Building the Kantorovich potential of four electrons on 11 sites of a Lieb lattice

A finite lattice model has four electrons, at most one per site. The sites are A (0,0), B (2,0), C (0,1), D (1,1), E (2,1), F (3,1), G (0,2), H (2,2), J (0,3), K (1,3), L (2,3):

  A   B
  C D E F
  G   H
  J K L

The Coulomb pair energy 120/r is rounded to w = 120, 85, 60, 54, 42, 40, 38, 33 at squared distances r² = 1, 2, 4, 5, 8, 9, 10, 13. The mean occupations are ρ = A 0.2, B 0.3, C 0.4, D 0.5, E 0.5, F 0.3, G 0.4, H 0.5, J 0.3, K 0.3, L 0.3. A plan is a mixture of configurations (lists of occupied sites) with these means, and V is the least mean repulsion of any plan. No quantum state with these occupations has less.

The pair energies are
   B   C   D   E   F   G   H   J   K   L
A 60 120  85  54  38  60  42  40  38  33
B     54  85 120  85  42  60  33  38  40
C        120  60  40 120  54  60  54  42
D            120  60  85  85  54  60  54
E                120  54 120  42  54  60
F                     38  85  33  42  54
G                         60 120  85  54
H                             54  85 120
J                                120  60
K                                    120

Given any potential u on the sites, call a configuration's repulsion minus its sum of u its net energy. If c is the lowest of the 330 net energies, averaging gives V ≥ c + Σ u_i ρ_i. Start from the Hartree potential Σ_{j≠i} w_ij ρ_j, rounded: u = A 225, B 242, C 264, D 295, E 295, F 236, G 261, H 278, J 229, K 259, L 244. The lowest is AEGL, with c = 315 − 225 − 295 − 261 − 244 = −710, so V ≥ −710 + 1052 = 342.

If every lowest configuration has at most k electrons in a set S, but ρ(S) > k, raising u on S by δ gains δ(ρ(S) − k), until a fuller configuration ties. Each step scans many sets for an S with a large gain. It lists the configurations that are lowest, then one that ties with them soonest and its present net energy.
1. S = DEH has ρ = 1.5 but gets 1 from AEGL. CEHJ has 2 there, at 390 − 264 − 295 − 278 − 229 = −676, so δ = 34. Now u = (225, 242, 264, 329, 329, 236, 261, 312, 229, 259, 244), c = −744, V ≥ 359.
2. S = CDFGK has ρ = 1.9 but gets 1 from AEGL, CEHJ. CEHK has 2 there, at 427 − 264 − 329 − 312 − 259 = −737, so δ = 7. Now u = (225, 242, 271, 336, 329, 243, 268, 312, 229, 266, 244), c = −751, V ≥ 365.3.
3. S = BCFG has ρ = 1.4 but gets 1 from AEGL, CEHJ, CEHK. BCHK has 2 there, at 345 − 242 − 271 − 312 − 266 = −746, so δ = 5. Now u = (225, 247, 276, 336, 329, 248, 273, 312, 229, 266, 244), c = −756, V ≥ 367.3.
4. S = ABCDEF has ρ = 2.2 but gets 2 from AEGL, BCHK, CEHJ, CEHK, DFGH, DFGL. ADFK has 3 there, at 323 − 225 − 336 − 248 − 266 = −752, so δ = 4. Now u = (229, 251, 280, 340, 333, 252, 273, 312, 229, 266, 244), c = −764, V ≥ 368.1.
5. S = BDE has ρ = 1.3 but gets 1 from ADFK, AEGL, BCHK, CEHJ, CEHK, DFGH, DFGL. DEGL has 2 there, at 427 − 340 − 333 − 273 − 244 = −763, so δ = 1. Now u = (229, 252, 280, 341, 334, 252, 273, 312, 229, 266, 244), c = −765, V ≥ 368.4.
6. S = BEF has ρ = 1.1 but gets 1 from ADFK, AEGL, BCHK, CEHJ, CEHK, DEGL, DFGH, DFGL. CEFK has 2 there, at 370 − 280 − 334 − 252 − 266 = −762, so δ = 3. Now u = (229, 255, 280, 341, 337, 255, 273, 312, 229, 266, 244), c = −768, V ≥ 368.7.
7. S = ABCDGJ has ρ = 2.1 but gets at most 2 from ADFK, AEGL, BCHK, CEFK, CEHJ, CEHK, DEGL, DFGH, DFGL. BDHJ has 3 there, at 371 − 255 − 341 − 312 − 229 = −766, so δ = 2. Now u = (231, 257, 282, 343, 337, 255, 275, 312, 231, 266, 244), c = −772, V ≥ 368.9.
8. S = BEF has ρ = 1.1 but gets 1 from ADFK, AEGL, BCHK, BDHJ, CEHJ, DEGL, DFGH, DFGL. CEFK has 2 there, at 370 − 282 − 337 − 255 − 266 = −770, so δ = 2. Now u = (231, 259, 282, 343, 339, 257, 275, 312, 231, 266, 244), c = −774, V ≥ 369.1.

No set is short now, yet the lowest configurations still can't be mixed into ρ. Maximizing over all potentials at once, a linear program, gives u = (233, 261, 286, 345, 339, 257, 261, 310, 215, 248, 242), c = −760 and V ≥ 369.3. Its lowest configurations do yield a plan, which attains that bound:
probability | configuration | repulsion | sum of u
0.2 | AEGL | 54 + 60 + 33 + 54 + 60 + 54 = 315 | 1075
0.2 | BDHJ | 85 + 60 + 33 + 85 + 54 + 54 = 371 | 1131
0.1 | BCHK | 54 + 60 + 38 + 54 + 54 + 85 = 345 | 1105
0.1 | CDFK | 120 + 40 + 54 + 60 + 60 + 42 = 376 | 1136
0.1 | CEFK | 60 + 40 + 54 + 120 + 54 + 42 = 370 | 1130
0.1 | CEHJ | 60 + 54 + 60 + 120 + 42 + 54 = 390 | 1150
0.1 | DEGL | 120 + 85 + 54 + 54 + 60 + 54 = 427 | 1187
0.1 | DFGH | 60 + 85 + 85 + 38 + 85 + 60 = 413 | 1173
Hence V = 0.2·315 + 0.2·371 + 0.1·345 + 0.1·376 + 0.1·370 + 0.1·390 + 0.1·427 + 0.1·413 = 369.3, which is 156.67 below the mean field, Σ_{i<j} w_ij ρ_i ρ_j = 525.97. Relative to that 156.67, the gap was 17% initially, 2.6% after step 2, 0.77% after step 4, 0.38% after step 6 and 0.13% after step 8.

A state with this density exceeds V by its mean net energy above c. The next configurations are CEJL (2 above), BCHJ (3 above), CDEL (4 above), CEHK (4 above), DFHJ (4 above) and ADEK (6 above), which ties with two others. So any state with this density, quantum or classical, whose repulsion is at most 369.5 has at least 90% of its probability on the twelve lowest ones.